# Onsager's bound, improved by the squares of the random-phase approximation: one C–H σ bond and two empty orbitals of methylsodium

Methylsodium (CH₃Na, SMILES [Na]C). Its heavy atoms lie in the xy plane. Bond lengths in Å: C–H5 1.09. We keep 2 electrons in 4 localized RHF/cc-pVDZ orbitals, and freeze the other 18. Filled in the mean field: 1 = σ(C–H5). Empty: 2 = pz(Na), 3 = p(Na), 4 = σ*(C–H5).

H = Σ h_pq E_pq + ½ Σ (pq|rs) (E_pq E_rs − δ_qr E_ps), where E_pq = a†_p↑ a_q↑ + a†_p↓ a_q↓. It is defined by these rounded integrals, in millihartree, with h_pq = h_qp and (pq|rs) = (qp|rs) = (rs|pq). Any others are zero.
h11 = −1234, h22 = −225, h33 = −231, h44 = −362, h13 = 42, h14 = 10, h34 = −3
(11|11) = 675, (11|22) = 145, (11|33) = 150, (11|44) = 627, (22|22) = 171, (22|33) = 151, (22|44) = 146, (33|33) = 171, (33|44) = 151, (44|44) = 637
(13|13) = 4, (14|14) = 151, (23|23) = 10, (34|34) = 2
(11|13) = −42, (11|14) = −10, (11|34) = −3, (22|13) = 1, (22|14) = 9, (33|13) = 2, (33|14) = 6, (33|34) = 1, (44|13) = −38, (44|14) = −5, (44|34) = −4
(12|23) = 1, (14|34) = −13

Proved bounds are rounded outwards, the gaps between them come from the printed numbers, and a number after “at most” is rounded up. Means, estimates and other approximate numbers below are rounded one at a time, so a list of them can miss its exact total in the last digit, and one that shows as zero may just be small. The bounds and gains that are used to compare choices come from unrounded coefficients, so a proof with rounded ones can differ from them. Choices that are combined are tuned again together, so their gains do not simply add.

The aim is to bound the lowest energy E of 2 electrons from below, by writing H as nonnegative operators plus a one-electron operator. Write E12 for E_pq with p = 1 and q = 2, n1 = E11, T12 = E12 + E21 and |A|² = A†A.

## The repulsion as a sum of squares

Measure the densities from their mean-field values: δn1 = n1 − 2, δn2 = n2, δn3 = n3 and δn4 = n4. Let X_pq be δn_p for p = q and T_pq for p < q, and W = ½ Σ (pq|rs) X_pq X_rs, summed over p ≤ q and r ≤ s. Then H − W = Σ h_pq E_pq + J − S. Here J is the mean field's Hartree potential less its Hartree energy, and S = ½ Σ (pr|rq) E_pq is the self-interaction:
J = −1350 + 1350 n1 + 290 n2 + 300 n3 + 1254 n4 − 84 T13 − 20 T14 − 6 T34
S = 415 n1 + 90.5 n2 + 93.5 n3 + 395 n4 − 26 T13 − 7.5 T14 − 1.5 T34

With exact Coulomb integrals W would be a sum of squares, but with these rounded ones, completing squares in the order δn1, δn2, δn3, δn4, T12 gives the last of them the weight 0, where a positive one is wanted. A numerical search for a cheap repair leads us to add 0.5 T12² to W, and take it off again with T12² ≤ 4. This holds because T_pq² is at most 0, 1, 4, 1 and 0 when orbitals p and q hold 0, 1, 2, 3 and 4 electrons.

Completing the square in each X in turn (a Cholesky factorization) writes W as a sum of squares of Hermitian operators, whose weights are all positive: δn1 338, δn2 70, δn3 18, δn4 27, T12 0.50, T13 0.23, T14 73, T23 4.5, T34 0.18. Dropping W, as Onsager did, leaves
H ≥ −1352 − 299 n1 − 25.5 n2 − 24.5 n3 + 497 n4 − 16 T13 − 2.5 T14 − 7.5 T34
A one-electron operator is least when the lowest eigenvectors of its matrix are filled with two electrons each. Its eigenvalues, rounded down, are −300, −25.5, −23.7 and 497.1, so E ≥ −1352 − 2·300 = −1952. Here and below, weights and slacks are shown rounded, but the weights' signs and the bounds on the eigenvalues were checked in exact arithmetic.

## A trial state

H is small enough to diagonalize numerically, so we use the ground state and its energy to choose a short trial state, allowing up to seven configurations and 26 determinants in all. For an upper bound, mix these configurations, where |2000⟩ means a†_1↑ a†_1↓ acting on the vacuum, and so on:
φ1 = |2000⟩
φ2 = |0002⟩
The determinant |2000⟩ has the energy −2·1234 + 675 = −1793. By the Slater–Condon rules, the lower triangle of ⟨φi|H + 1793|φj⟩ is
φ1: 0
φ2: 151, 1706
Take ψ = 50 φ1 − 4 φ2. Then ⟨ψ|H + 1793|ψ⟩ = −33104 and ⟨ψ|ψ⟩ = 2516, so E ≤ −1793 − 33104/2516 ≤ −1806.1.

## Where the slack is

Dropping W treats every X as if it could stay at zero. But in |2000⟩ a transition density T_ia, from an orbital i to an emptier orbital a, has ⟨T_ia²⟩ = n_i − n_a, so the loss should be near ½ Σ (n_i − n_a)(ia|ia) = 4 + 151 = 155. The bounds are in fact about 145.9 apart, of which ⟨W⟩ in ψ is 132.7, and 12.1 is the one-electron operator's mean in ψ above its minimum. Making W positive costs 1.0. Rounding accounts for the remaining 0.1.

## Squares that nearly vanish on the ground state

The de-excitation E_ia gives zero on the mean-field state, so a square built around it wastes little. With a little T_ia added, w E_ia + c T_ia = (w + c) E_ia + c E_ai has the form of an annihilation operator of the random-phase approximation. For any C = Σ c_pq X_pq and w > 0,
|w E_ia + C|²/w = w E_ai E_ia + ½ (T_ia C + C T_ia) + C²/w + ½ [E_ai − E_ia, C].
The two middle terms come out of W. The commutator is a one-electron operator, by [E_pq, E_rs] = δ_qr E_ps − δ_ps E_rq. The first term has to be paid for by the gap between the two orbitals' levels, which are the coefficients of n_i and n_a in the bound on H above. The operator E_ai E_ia is at most 2, and vanishes if a is empty or i is full, so for any split w = u + v with u, v ≥ 0,
2u (2 − n_i) + 2v n_a − w E_ai E_ia ≥ 0.
Subtracting this from H raises level i by 2u and lowers level a by 2v. For an estimate take C = c T_ia alone. It uses up the term ½ K T_ia² of W, where K = (ia|ia), when c + c²/w = K/2, and its commutator c (n_a − n_i) then gains c for each electron that i has more than a. The levels meet when 2w + 2c reaches their gap Δ, which gives c = KΔ/(2K + 2Δ).

| excitation i → a | K | Δ | c | w | estimated gain |
| --- | --- | --- | --- | --- | --- |
| 1 → 3 | 4 | 274.5 | 2 | 135 | 4 |
| 1 → 4 | 151 | 796 | 63.5 | 335 | 127 |

Excitations that share an orbital have to share its distance from the Fermi level, so begin with the best set that share none, leaving out any that gains under a tenth as much as the largest. That is 1 → 4 alone, for an estimated gain of 127. Once T_ia² is used up, W can stay positive only if its other terms with T_ia go too. So each further X_pq enters C with about (ia|pq)/(1 + 2c/w), less whatever any other squares already take of that coupling. Since all the levels have to fit around one Fermi level, we take w and its split into u and v from a numerical optimization of every coefficient, and then tune them to suit this rule for C.

For 1 → 4 take u = 0 and v = 330:
660 n4 − 330 E41E14 ≥ 0
|330 E14 + C14|²/330 ≥ 0, with C14 = 63.2 T14 − 7 δn1 + 7 δn2 + 4 δn3 − 4 δn4 − 9 T34
½ [E41 − E14, C14] = −63.2 n1 + 63.2 n4 + 4.5 T13 − 1.5 T14

Subtract all these nonnegative operators from H. An exact Cholesky factorization confirms that what remains of W is still a sum of squares. Its terms in the T_ia² are roughly
0.50 T12² + 2.0 T13² + 0.20 T14²
Dropping it leaves
H ≥ −1352 − 235.8 n1 − 25.5 n2 − 24.5 n3 − 226.2 n4 − 20.5 T13 − T14 − 7.5 T34
Its eigenvalues, rounded down, are −238.1, −226.3, −25.5 and −22.3, so E ≥ −1352 − 2·238.1 = −1828.2.

The lower bound is at most 22.1 below the upper bound. Evaluating each nonnegative part in ψ shows where that slack lies.

| part | slack |
| --- | --- |
| the bound on E41E14 | 4.2 |
| the square for 1 → 4 | 6.1 |
| making W positive | 1.0 |
| what remains of W | 6.0 |
| the one-electron part | 4.7 |
| rounding of the total and of the rows above | 0.1 |

## What to add next

- A square for another excitation takes its exchange integral out of W, but competes for the same gaps.
- The bound on E_ai E_ia is loose when both electrons have moved from i to a. Squares of pair operators can put that slack to use. A plain square leaves a loss of K − 2c = K²/(K + Δ), which is roughly twice the pair's true correlation energy, so they should win back about half of that.
- Any sum q of the δn is an integer, so q(q + 1) ≥ 0 and q(q − 1) ≥ 0. Subtracting a multiple of the first spends some of W to lower those orbitals' levels, and of the second to raise them, which can leave more room for u and v.
- A leftover term in T_ia lets the one-electron part mix i and a without paying any repulsion. Centring the squares on another density adds that density's potential, which can cancel the term.

With every coefficient optimized numerically, the inequalities used so far would give about −1827.2. The table has a selection of candidates. The last column is how much each candidate would add to that, optimized in the same way (computed, not proved).

| candidate | evidence | gain |
| --- | --- | --- |
| a square for 1 → 3 | what remains of W's T13² term is 4 in ψ, and level 3 is now 211 above level 1 | 7.9 |
| pair squares for 1 → 4 | ½ K²/(K + Δ) ≈ 12.0 | 9.5 |
| a downward shift of levels 1 and 4 | now at −236 and −226 | 0.4 |
| an upward shift of levels 1 and 4 | now at −236 and −226 | 0.0 |
| new centres | T13 has the coefficient −21, and level 3 is now 211 above level 1 | 0.7 |

Go through the best candidates in order of gain, keeping each that still adds enough to those already kept, up to three now and two more in a second and last round. What counts as enough is set afresh in each round, from its best gain and the distance to the upper bound. Take pair squares for 1 → 4 and a square for 1 → 3, for a bound of about −1809.4.

After that the others would add: a downward shift of levels 1 and 4, 0.1; an upward shift of levels 1 and 4, 0.0; new centres, 0.1. None of these is much more than a tenth of the distance to the upper bound, so stop there.

## The improved proof

Start again from Onsager's form of H, with new weights and with operators D in place of the C. The weights are found as before, and the D follow the same rule as the C. With that rule and the rounding, the proof can fall short of the optimized bound.

With the pair operator P_p = a_p↓ a_p↑, the bound on E_ai E_ia still holds after subtracting 2u |P_i†|² + 2v |P_a|². Put in their place 2u |P_i† + t P_a†|² + 2v |P_a + t P_i|², which nearly vanish if −t is near the amplitude for moving the pair from i to a. Since 2 (P_a†P_i + P_i†P_a) = T_ia² − 2 E_ai E_ia + n_a − n_i, 2|P_i|² ≤ n_i and 2|P_a†|² ≤ 2 − n_a, that gives
2u (2 − n_i) + 2v n_a + ½ s (T_ia² + n_a − n_i) + u t² (2 − n_a) + v t² n_i − w E_ai E_ia ≥ 0,
where s = 2 (u + v) t and w = u + v + s. We round u t² and v t² up.

For 1 → 4 take u = 0, v = 320 and s = 61, so that t ≈ 0.10:
−27.5 n1 + 670.5 n4 + 30.5 T14² − 381 E41E14 ≥ 0
|381 E14 + D14|²/381 ≥ 0, with D14 = 40.6 T14 − 8 δn1 + 7 δn2 + 5 δn3 − 4 δn4 − 11 T34
½ [E41 − E14, D14] = −40.6 n1 + 40.6 n4 + 5.5 T13 − 2 T14

For 1 → 3 take u = 0 and v = 81:
162 n3 − 81 E31E13 ≥ 0
|81 E13 + D13|²/81 ≥ 0, with D13 = 1.9 T13 − 40 δn1 + δn2 + 2 δn3 − 36 δn4
½ [E31 − E13, D13] = −1.9 n1 + 1.9 n3 − 21 T13

Subtract all these nonnegative operators from H. An exact Cholesky factorization confirms that what remains of W is still a sum of squares. Its terms in the T_ia² are roughly
0.50 T12² + 0.055 T13² + 0.074 T14²
Dropping it leaves
H ≥ −1352 − 229 n1 − 25.5 n2 − 188.4 n3 − 214.1 n4 − 0.5 T13 − 0.5 T14 − 7.5 T34
Its eigenvalues, rounded down, are −229.1, −216.1, −186.4 and −25.5, so E ≥ −1352 − 2·229.1 = −1810.2.

The lower bound is at most 4.1 below the upper bound. Evaluating each nonnegative part in ψ shows where that slack lies.

| part | slack |
| --- | --- |
| the bound on E41E14 | 0.3 |
| the square for 1 → 4 | 0.3 |
| the bound on E31E13 | 0.0 |
| the square for 1 → 3 | 0.1 |
| making W positive | 1.0 |
| what remains of W | 2.0 |
| the one-electron part | 0.4 |

## Result

So −1810.2 ≤ E ≤ −1806.1 is proved for this Hamiltonian. The window is 4.1 millihartree wide, against the 13.1 by which the upper bound lies below the mean-field determinant. Diagonalizing in floating point gives E ≈ −1806.3, which isn't part of the proof.

# The same method for one C–H σ bond and two empty orbitals of methylsodium with its C–H5 bond stretched to 1.75 Å

Methylsodium (CH₃Na, SMILES [Na]C), with its C–H5 bond stretched from 1.09 to 1.75 Å. Its heavy atoms lie in the xy plane. We keep 2 electrons in 4 localized RHF/cc-pVDZ orbitals, and freeze the other 18. Filled in the mean field: 1 = σ(C–H5). Empty: 2 = pz(Na), 3 = p(Na), 4 = σ*(C–H5).

H = Σ h_pq E_pq + ½ Σ (pq|rs) (E_pq E_rs − δ_qr E_ps), where E_pq = a†_p↑ a_q↑ + a†_p↓ a_q↓. It is defined by these rounded integrals, in units of 10 millihartree, with h_pq = h_qp and (pq|rs) = (qp|rs) = (rs|pq). Any others are zero.
h11 = −81, h22 = −21, h33 = −22, h44 = −48, h13 = 5, h14 = 4, h34 = −2
(11|11) = 48, (11|22) = 14, (11|33) = 15, (11|44) = 47, (22|22) = 17, (22|33) = 15, (22|44) = 14, (33|33) = 17, (33|44) = 15, (44|44) = 54
(13|13) = 1, (14|14) = 15, (23|23) = 1, (34|34) = 1
(11|13) = −5, (11|14) = −4, (11|34) = 1, (22|14) = 1, (33|14) = 1, (44|13) = −5, (44|14) = 3
(13|14) = 1, (14|34) = −3

The aim is to bound the lowest energy E of 2 electrons from below, by writing H as nonnegative operators plus a one-electron operator.

## The repulsion as a sum of squares

Measure the densities from their mean-field values: δn1 = n1 − 2, δn2 = n2, δn3 = n3 and δn4 = n4. Then H − W = Σ h_pq E_pq + J − S.
J = −96 + 96 n1 + 28 n2 + 30 n3 + 94 n4 − 10 T13 − 8 T14 + 2 T34
S = 32 n1 + 9 n2 + 10 n3 + 35 n4 − 4 T13 − 0.5 T14 + 0.5 T34

Completing the square in each X in turn (a Cholesky factorization) writes W as a sum of squares of Hermitian operators, whose weights are all positive: δn1 24, δn2 6.5, δn3 1.8, δn4 4.0, T13 0.14, T14 3.9, T23 0.50, T34 0.079. Dropping W, as Onsager did, leaves
H ≥ −96 − 17 n1 − 2 n2 − 2 n3 + 11 n4 − T13 − 3.5 T14 − 0.5 T34
Its eigenvalues, rounded down, are −17.51, −2, −1.94 and 11.44, so E ≥ −96 − 2·17.51 = −131.02.

## A trial state

H is small enough to diagonalize numerically, so we use the ground state and its energy to choose a short trial state, allowing up to seven configurations and 26 determinants in all. For an upper bound, mix these configurations, where |↑00↓⟩ means a†_1↑ a†_4↓ acting on the vacuum, and so on:
φ1 = |2000⟩
φ2 = |0002⟩
φ3 = |↑00↓⟩ − |↓00↑⟩
φ4 = |00↑↓⟩ − |00↓↑⟩
The determinant |2000⟩ has the energy −2·81 + 48 = −114. By the Slater–Condon rules, the lower triangle of ⟨φi|H + 114|φj⟩ is
φ1: 0
φ2: 15, 72
φ3: 0, 14, 94
φ4: 2, −4, −6, 120
Take ψ = 50 φ1 − 10 φ2 + φ3 − φ4. Then ⟨ψ|H + 114|ψ⟩ = −8134 and ⟨ψ|ψ⟩ = 2604, so E ≤ −114 − 8134/2604 ≤ −117.12.

## Where the slack is

Dropping W treats every X as if it could stay at zero. But in |2000⟩ a transition density T_ia, from an orbital i to an emptier orbital a, has ⟨T_ia²⟩ = n_i − n_a, so the loss should be near ½ Σ (n_i − n_a)(ia|ia) = 1 + 15 = 16. The bounds are in fact about 13.90 apart, of which ⟨W⟩ in ψ is 10.89, and 3.00 is the one-electron operator's mean in ψ above its minimum. Rounding accounts for the remaining 0.01.

## Squares that nearly vanish on the ground state

| excitation i → a | K | Δ | c | w | estimated gain |
| --- | --- | --- | --- | --- | --- |
| 1 → 3 | 1 | 15 | 0.47 | 7.0 | 0.9 |
| 1 → 4 | 15 | 28 | 4.9 | 9.1 | 9.8 |

Excitations that share an orbital have to share its distance from the Fermi level, so begin with the best set that share none, leaving out any that gains under a tenth as much as the largest. That is 1 → 4 alone, for an estimated gain of 9.8. Once T_ia² is used up, W can stay positive only if its other terms with T_ia go too. So each further X_pq enters C with about (ia|pq)/(1 + 2c/w), less whatever any other squares already take of that coupling.

For 1 → 4 take u = 0 and v = 6.7:
13.4 n4 − 6.7 E41E14 ≥ 0
|6.7 E14 + C14|²/6.7 ≥ 0, with C14 = 4.48 T14 − 1.7 δn1 + 0.4 δn2 + 0.4 δn3 + 1.3 δn4 + 0.4 T13 − 1.3 T34
½ [E41 − E14, C14] = −4.48 n1 + 4.48 n4 + 0.65 T13 − 1.5 T14 + 0.2 T34

Subtract all these nonnegative operators from H. An exact Cholesky factorization confirms that what remains of W is still a sum of squares. Its terms in the T_ia² are roughly
0.48 T13² + 0.024 T14²
Dropping it leaves
H ≥ −96 − 12.52 n1 − 2 n2 − 2 n3 − 6.88 n4 − 1.65 T13 − 2 T14 − 0.7 T34
Its eigenvalues, rounded down, are −13.44, −6.25, −2 and −1.72, so E ≥ −96 − 2·13.44 = −122.88.

The lower bound is at most 5.76 below the upper bound.

| part | slack |
| --- | --- |
| the bound on E41E14 | 0.52 |
| the square for 1 → 4 | 1.69 |
| what remains of W | 1.39 |
| the one-electron part | 2.16 |

## What to add next

With every coefficient optimized numerically, the inequalities used so far would give about −122.62. The table has a selection of candidates. The last column is how much each candidate would add to that, optimized in the same way (computed, not proved).

| candidate | evidence | gain |
| --- | --- | --- |
| a square for 1 → 3 | what remains of W's T13² term is 0.9 in ψ, and level 3 is now 10.5 above level 1 | 1.46 |
| pair squares for 1 → 4 | ½ K²/(K + Δ) ≈ 2.62 | 1.82 |
| a downward shift of levels 1 and 4 | now at −12.5 and −6.9 | 0.13 |
| an upward shift of levels 1 and 4 | now at −12.5 and −6.9 | 0.00 |
| new centres | T14 has the coefficient −2.0, and level 4 is now 5.6 above level 1 | 2.08 |

Take new centres, pair squares for 1 → 4 and a square for 1 → 3, for a bound of about −117.97.

After that the others would add: a downward shift of levels 1 and 4, 0.08; an upward shift of levels 1 and 4, 0.00. None of these is much more than a tenth of the distance to the upper bound, so stop there.

## The improved proof

Start again from Onsager's form of H, with new weights and with operators D in place of the C.

For 1 → 4 take u = 0, v = 8.3 and s = 4.1, so that t ≈ 0.25:
−1.54 n1 + 18.65 n4 + 2.05 T14² − 12.4 E41E14 ≥ 0
|12.4 E14 + D14|²/12.4 ≥ 0, with D14 = 4.09 T14 − 2.2 δn1 + 0.6 δn2 + 0.6 δn3 + 2 δn4 + 0.51 T13 − 1.8 T34
½ [E41 − E14, D14] = −4.09 n1 + 4.09 n4 + 0.9 T13 − 2.1 T14 + 0.255 T34

For 1 → 3 take u = 0 and v = 3:
6 n3 − 3 E31E13 ≥ 0
|3 E13 + D13|²/3 ≥ 0, with D13 = 0.41 T13 − 3.8 δn1 − 4 δn4 + 0.12 T14 + 0.1 T34
½ [E31 − E13, D13] = −0.41 n1 + 0.41 n3 − 1.9 T13 − 0.05 T14 + 0.06 T34

To recentre, replace each X by X − x in the D and in what remains of W, and each E_ia in its square by E_ia − x_ia/2. These squares stay nonnegative, and the commutators don't change. The x are tuned numerically along with the weights, and x_ia tends to have the opposite sign to the leftover coefficient of T_ia:
−0.12 for δn1, 0.02 for δn3, 0.12 for δn4, −0.02 for T13, 0.04 for T14, 0.06 for T34
The old squares minus the new ones is linear in the X, and joins the one-electron part. It is Σ (pq|rs) x_pq (X_rs − ½ x_rs) + ½ Σ (w − 2s) x_ia (T_ia − ½ x_ia). That comes to
−0.45618 + 0.18 n1 + 0.34 n2 + 0.38 n3 + 1.36 n4 − 0.01 T13 + 1.344 T14 − 0.18 T34

Subtract all these nonnegative operators from H. An exact Cholesky factorization confirms that what remains of W is still a sum of squares. Its terms in the T_ia² are roughly
0.013 T13² + 0.0062 T14²
Dropping it leaves
H ≥ −96.45618 − 10.78 n1 − 1.66 n2 − 8.03 n3 − 10.38 n4 − 0.01 T13 − 0.006 T14 − 0.995 T34
Its eigenvalues, rounded down, are −10.79, −10.75, −7.67 and −1.66, so E ≥ −96.45618 − 2·10.79 = −118.03618.

The lower bound is at most 0.92 below the upper bound.

| part | slack |
| --- | --- |
| the bound on E41E14 | 0.05 |
| the square for 1 → 4 | 0.25 |
| the bound on E31E13 | 0.00 |
| the square for 1 → 3 | 0.11 |
| what remains of W | 0.45 |
| the one-electron part | 0.04 |
| rounding of the total and of the rows above | 0.02 |

## Result

So, rounding outwards, −118.04 ≤ E ≤ −117.12 is proved for this Hamiltonian. The window is 0.92 wide (about 9.2 millihartree), against the 3.12 by which the upper bound lies below the mean-field determinant. Diagonalizing in floating point gives E ≈ −117.15, which isn't part of the proof.

# The same method for one C–H σ bond and two empty orbitals of methylsodium with its C–H5 bond stretched to 2.50 Å

Methylsodium (CH₃Na, SMILES [Na]C), with its C–H5 bond stretched from 1.09 to 2.50 Å. Its heavy atoms lie in the xy plane. We keep 2 electrons in 4 localized RHF/cc-pVDZ orbitals, and freeze the other 18. Filled in the mean field: 1 = σ(C–H5). Empty: 2 = pz(Na), 3 = p(Na), 4 = σ*(C–H5).

H = Σ h_pq E_pq + ½ Σ (pq|rs) (E_pq E_rs − δ_qr E_ps), where E_pq = a†_p↑ a_q↑ + a†_p↓ a_q↓. It is defined by these rounded integrals, in millihartree, with h_pq = h_qp and (pq|rs) = (qp|rs) = (rs|pq). Any others are zero.
h11 = −636, h22 = −200, h33 = −200, h44 = −423, h13 = 42, h14 = 66, h34 = −42
(11|11) = 401, (11|22) = 124, (11|33) = 132, (11|44) = 356, (22|22) = 171, (22|33) = 150, (22|44) = 142, (33|33) = 170, (33|44) = 151, (44|44) = 495
(12|12) = 1, (13|13) = 9, (14|14) = 121, (23|23) = 10, (34|34) = 5
(11|13) = −42, (11|14) = −66, (11|34) = 17, (22|13) = 5, (22|14) = 16, (22|34) = −1, (33|13) = 7, (33|14) = 14, (33|34) = −1, (44|13) = −31, (44|14) = 67, (44|34) = −7
(12|23) = 1, (13|14) = 16, (13|34) = −3, (14|34) = −22

The aim is to bound the lowest energy E of 2 electrons from below, by writing H as nonnegative operators plus a one-electron operator.

## The repulsion as a sum of squares

Measure the densities from their mean-field values: δn1 = n1 − 2, δn2 = n2, δn3 = n3 and δn4 = n4. Then H − W = Σ h_pq E_pq + J − S.
J = −802 + 802 n1 + 248 n2 + 264 n3 + 712 n4 − 84 T13 − 132 T14 + 34 T34
S = 266 n1 + 91 n2 + 97 n3 + 310.5 n4 − 28 T13 − T14 + 4 T34

Completing the square in each X in turn (a Cholesky factorization) writes W as a sum of squares of Hermitian operators, whose weights are all positive: δn1 201, δn2 66, δn3 18, δn4 85, T12 0.50, T13 0.59, T14 7.1, T23 4.5, T34 0.36. Dropping W, as Onsager did, leaves
H ≥ −802 − 100 n1 − 43 n2 − 33 n3 − 21.5 n4 − 14 T13 − 65 T14 − 12 T34
Its eigenvalues, rounded down, are −139.8, −43, −30.3 and 15.4, so E ≥ −802 − 2·139.8 = −1081.6.

## A trial state

H is small enough to diagonalize numerically, so we use the ground state and its energy to choose a short trial state, allowing up to seven configurations and 26 determinants in all. For an upper bound, mix these configurations, where |↑00↓⟩ means a†_1↑ a†_4↓ acting on the vacuum, and so on:
φ1 = |2000⟩
φ2 = |0002⟩
φ3 = |↑00↓⟩ − |↓00↑⟩
φ4 = |00↑↓⟩ − |00↓↑⟩
The determinant |2000⟩ has the energy −2·636 + 401 = −871. By the Slater–Condon rules, the lower triangle of ⟨φi|H + 871|φj⟩ is
φ1: 0
φ2: 121, 520
φ3: 0, 266, 578
φ4: 32, −98, −22, 808
Take ψ = 50 φ1 − 14 φ2 + 6 φ3 − 3 φ4. Then ⟨ψ|H + 871|ψ⟩ = −101128 and ⟨ψ|ψ⟩ = 2786, so E ≤ −871 − 101128/2786 ≤ −907.2.

## Where the slack is

Dropping W treats every X as if it could stay at zero. But in |2000⟩ a transition density T_ia, from an orbital i to an emptier orbital a, has ⟨T_ia²⟩ = n_i − n_a, so the loss should be near ½ Σ (n_i − n_a)(ia|ia) = 1 + 9 + 121 = 131. The bounds are in fact about 174.4 apart, of which ⟨W⟩ in ψ is 101.2, and 73.1 is the one-electron operator's mean in ψ above its minimum. Rounding accounts for the remaining 0.1.

## Squares that nearly vanish on the ground state

| excitation i → a | K | Δ | c | w | estimated gain |
| --- | --- | --- | --- | --- | --- |
| 1 → 2 | 1 | 57 | 0.5 | 28 | 1 |
| 1 → 3 | 9 | 67 | 4 | 30 | 8 |
| 1 → 4 | 121 | 78.5 | 24 | 15 | 48 |

Excitations that share an orbital have to share its distance from the Fermi level, so begin with the best set that share none, leaving out any that gains under a tenth as much as the largest. That is 1 → 4 alone, for an estimated gain of 48. Once T_ia² is used up, W can stay positive only if its other terms with T_ia go too. So each further X_pq enters C with about (ia|pq)/(1 + 2c/w), less whatever any other squares already take of that coupling.

For 1 → 4 take u = 0 and v = 9:
18 n4 − 9 E41E14 ≥ 0
|9 E14 + C14|²/9 ≥ 0, with C14 = 19.1 T14 − 12 δn1 + 3 δn2 + 3 δn3 + 13 δn4 + 3 T13 − 4 T34
½ [E41 − E14, C14] = −19.1 n1 + 19.1 n4 + 2 T13 − 12.5 T14 + 1.5 T34

Subtract all these nonnegative operators from H. An exact Cholesky factorization confirms that what remains of W is still a sum of squares. Its terms in the T_ia² are roughly
0.50 T12² + 3.5 T13² + 0.87 T14²
Dropping it leaves
H ≥ −802 − 80.9 n1 − 43 n2 − 33 n3 − 58.6 n4 − 16 T13 − 52.5 T14 − 13.5 T34
Its eigenvalues, rounded down, are −128.1, −43, −28.5 and −16.1, so E ≥ −802 − 2·128.1 = −1058.2.

The lower bound is at most 151.0 below the upper bound.

| part | slack |
| --- | --- |
| the bound on E41E14 | 1.3 |
| the square for 1 → 4 | 52.2 |
| what remains of W | 15.5 |
| the one-electron part | 81.9 |
| rounding of the total and of the rows above | 0.1 |

## What to add next

With every coefficient optimized numerically, the inequalities used so far would give about −1054.9. The table has a selection of candidates. The last column is how much each candidate would add to that, optimized in the same way (computed, not proved).

| candidate | evidence | gain |
| --- | --- | --- |
| a square for 1 → 2 | what remains of W's T12² term is 1 in ψ, and level 2 is now 38 above level 1 | 1.3 |
| a square for 1 → 3 | what remains of W's T13² term is 6 in ψ, and level 3 is now 48 above level 1 | 10.9 |
| pair squares for 1 → 4 | ½ K²/(K + Δ) ≈ 36.7 | 13.2 |
| a downward shift of levels 1 and 4 | now at −81 and −59 | 1.2 |
| an upward shift of levels 1 and 4 | now at −81 and −59 | 0.0 |
| new centres | T14 has the coefficient −53, and level 4 is now 22 above level 1 | 103.3 |

Take new centres, for a bound of about −951.6.

After that the others would add: a square for 1 → 2, 1.2; a square for 1 → 3, 6.8; pair squares for 1 → 4, 10.0; a downward shift of levels 1 and 4, 0.6; an upward shift of levels 1 and 4, 0.0.

Take pair squares for 1 → 4 and a square for 1 → 3 as well, for a bound of about −934.9.

## The improved proof

Start again from Onsager's form of H, with new weights and with operators D in place of the C.

For 1 → 4 take u = 0, v = 22 and s = 18, so that t ≈ 0.41:
−5.3 n1 + 53 n4 + 9 T14² − 40 E41E14 ≥ 0
|40 E14 + D14|²/40 ≥ 0, with D14 = 29.4 T14 − 24 δn1 + 6 δn2 + 5 δn3 + 30 δn4 + 5.7 T13 − 9 T34
½ [E41 − E14, D14] = −29.4 n1 + 29.4 n4 + 4.5 T13 − 27 T14 + 2.85 T34

For 1 → 3 take u = 0 and v = 7:
14 n3 − 7 E31E13 ≥ 0
|7 E13 + D13|²/7 ≥ 0, with D13 = 2.5 T13 − 20 δn1 + 2 δn2 + 3 δn3 − 22 δn4 + T14
½ [E31 − E13, D13] = −2.5 n1 + 2.5 n3 − 11.5 T13 + 0.5 T34

To recentre, replace each X by X − x in the D and in what remains of W, and each E_ia in its square by E_ia − x_ia/2. The x are tuned numerically along with the weights, and x_ia tends to have the opposite sign to the leftover coefficient of T_ia:
−0.36 for δn1, 0.06 for δn3, 0.3 for δn4, 0.02 for T13, 0.28 for T34
The old squares minus the new ones is linear in the X, and joins the one-electron part. It is Σ (pq|rs) x_pq (X_rs − ½ x_rs) + ½ Σ (w − 2s) x_ia (T_ia − ½ x_ia). That comes to
43.4673 − 25.72 n1 + 6.78 n2 + 7.84 n3 + 26.82 n4 + 5.65 T13 + 38.86 T14 − 6.94 T34

Subtract all these nonnegative operators from H. An exact Cholesky factorization confirms that what remains of W is still a sum of squares. Its terms in the T_ia² are roughly
0.50 T12² + 0.29 T13² + 0.35 T14²
Dropping it leaves
H ≥ −758.5327 − 88.52 n1 − 36.22 n2 − 41.66 n3 − 77.08 n4 − 1.35 T13 + 0.86 T14 − 22.29 T34
Its eigenvalues, rounded down, are −88.7, −87.8, −36.3 and −30.9, so E ≥ −758.5327 − 2·88.7 = −935.9327.

The lower bound is at most 28.8 below the upper bound.

| part | slack |
| --- | --- |
| the bound on E41E14 | 0.9 |
| the square for 1 → 4 | 16.3 |
| the bound on E31E13 | 0.0 |
| the square for 1 → 3 | 2.1 |
| what remains of W | 7.7 |
| the one-electron part | 1.6 |
| rounding of the total and of the rows above | 0.2 |

## Result

So, rounding outwards, −936.0 ≤ E ≤ −907.2 is proved for this Hamiltonian. The window is 28.8 millihartree wide, against the 36.2 by which the upper bound lies below the mean-field determinant. Diagonalizing in floating point gives E ≈ −907.6, which isn't part of the proof.